Is there a bond in the 3pσu state of Li₂⁵⁺?

An electron in ℝ³ has H = −½Δ − 3/r_A − 3/r_B in atomic units, with A and B fixed R apart. In ξ = (r_A+r_B)/R and η = (r_B−r_A)/R, the level that becomes 3p in the united atom, 3pσu, has axial angular momentum m = 0, one node in ξ and one node in η. With its energy E(R), does W = E + 9/R have a well, or dip under its limit at infinite R?

Bounds are rounded outwards (lower ones down, upper ones up), with distances after "good to" rounded up. The percentage and the limit on t come from the printed numbers, and are rounded down.

At large R, 3pσu becomes the antisymmetric pair of n = 2 parabolic states with n₁ = 1, n₂ = 0, at −9/8. There W ≈ −9/8 + 6/R + 3/R² − 2/R³ (uncertified), which repels at long range through the charges 3 and 2 of the fragments.

With E = −2p²/R², 2r_Ar_B(H−E) is the sum of X = −∂(ξ²−1)∂ + p²(ξ²−1) − 6Rξ on ξ > 1 and Y = −∂(1−η²)∂ + p²(1−η²) on |η| < 1. X's second eigenvalue α and Y's second β grow with p and cancel at the level, so 3pσu lies above a trial energy exactly when α + β > 0 there. On Laguerre and Legendre series, X and Y are diagonal plus a sum of squares. Dropping the squares beyond a cut gives exact floors under α and β, and zeroing the coefficients beyond it gives ceilings. At R = 44.9, cuts at N Laguerre and L Legendre terms of the right parity give:
N | L | W ≥ | W ≤ | above −9/8?
3 | 4 | −1.397 | −0.831 | undecided
3 | 5 | −1.211 | −0.921 | undecided
3 | 6 | −1.074 | −0.966 | yes
3 | 7 | −1.012 | −0.983 | yes
3 | 8 | −0.995 | −0.988 | yes
3 | 9 | −0.991 | −0.989 | yes

By the virial theorem the product RE falls as R grows, with slope −⟨−½Δ⟩. So a floor under E at R keeps W ≥ −9/8 inwards as far as (RE + 9)/(−9/8). From R = 50:
E(50) ≥ −1.19, so RW ≥ 50×(−1.19) + 9 = −50.5, good to 44.9.
E(44.9) ≥ −1.2, so RW ≥ 44.9×(−1.2) + 9 = −44.88, good to 39.9.
E(39.9) ≥ −1.2, so RW ≥ 39.9×(−1.2) + 9 = −38.88, good to 34.6.
E(34.6) ≥ −1.21, so RW ≥ 34.6×(−1.21) + 9 = −32.866, good to 29.3.
E(29.3) ≥ −1.23, so RW ≥ 29.3×(−1.23) + 9 = −27.039, good to 24.1.
E(24.1) ≥ −1.25, so RW ≥ 24.1×(−1.25) + 9 = −21.125, good to 18.8.
E(18.8) ≥ −1.28, so RW ≥ 18.8×(−1.28) + 9 = −15.064, good to 13.4.
E(13.4) ≥ −1.34, so RW ≥ 13.4×(−1.34) + 9 = −8.956, good to 8.
E(8) ≥ −1.46, so RW ≥ 8×(−1.46) + 9 = −2.68, good to 2.4.
E(2.4) ≥ −1.97, so RW ≥ 2.4×(−1.97) + 9 = 4.272, which isn't negative.
These 10 steps (20 ms) prove W ≥ −9/8 for all R ≤ 50. They exclude neither a well above −9/8 nor one beyond 50. The 6/R alone would allow steps of 6/(9/8) ≈ 5.33; the first is 5.1, and the shortest but the last 5.

At R = 44.9, E ≤ −1.1903 lies at least 0.0653 under −9/8, which is at least 32.5% of the repulsion 9/44.9. Multiplying both charges by t and dividing R by t multiplies E by t² and the repulsion by t³, so 3pσu would dip under its limit for t < 0.325.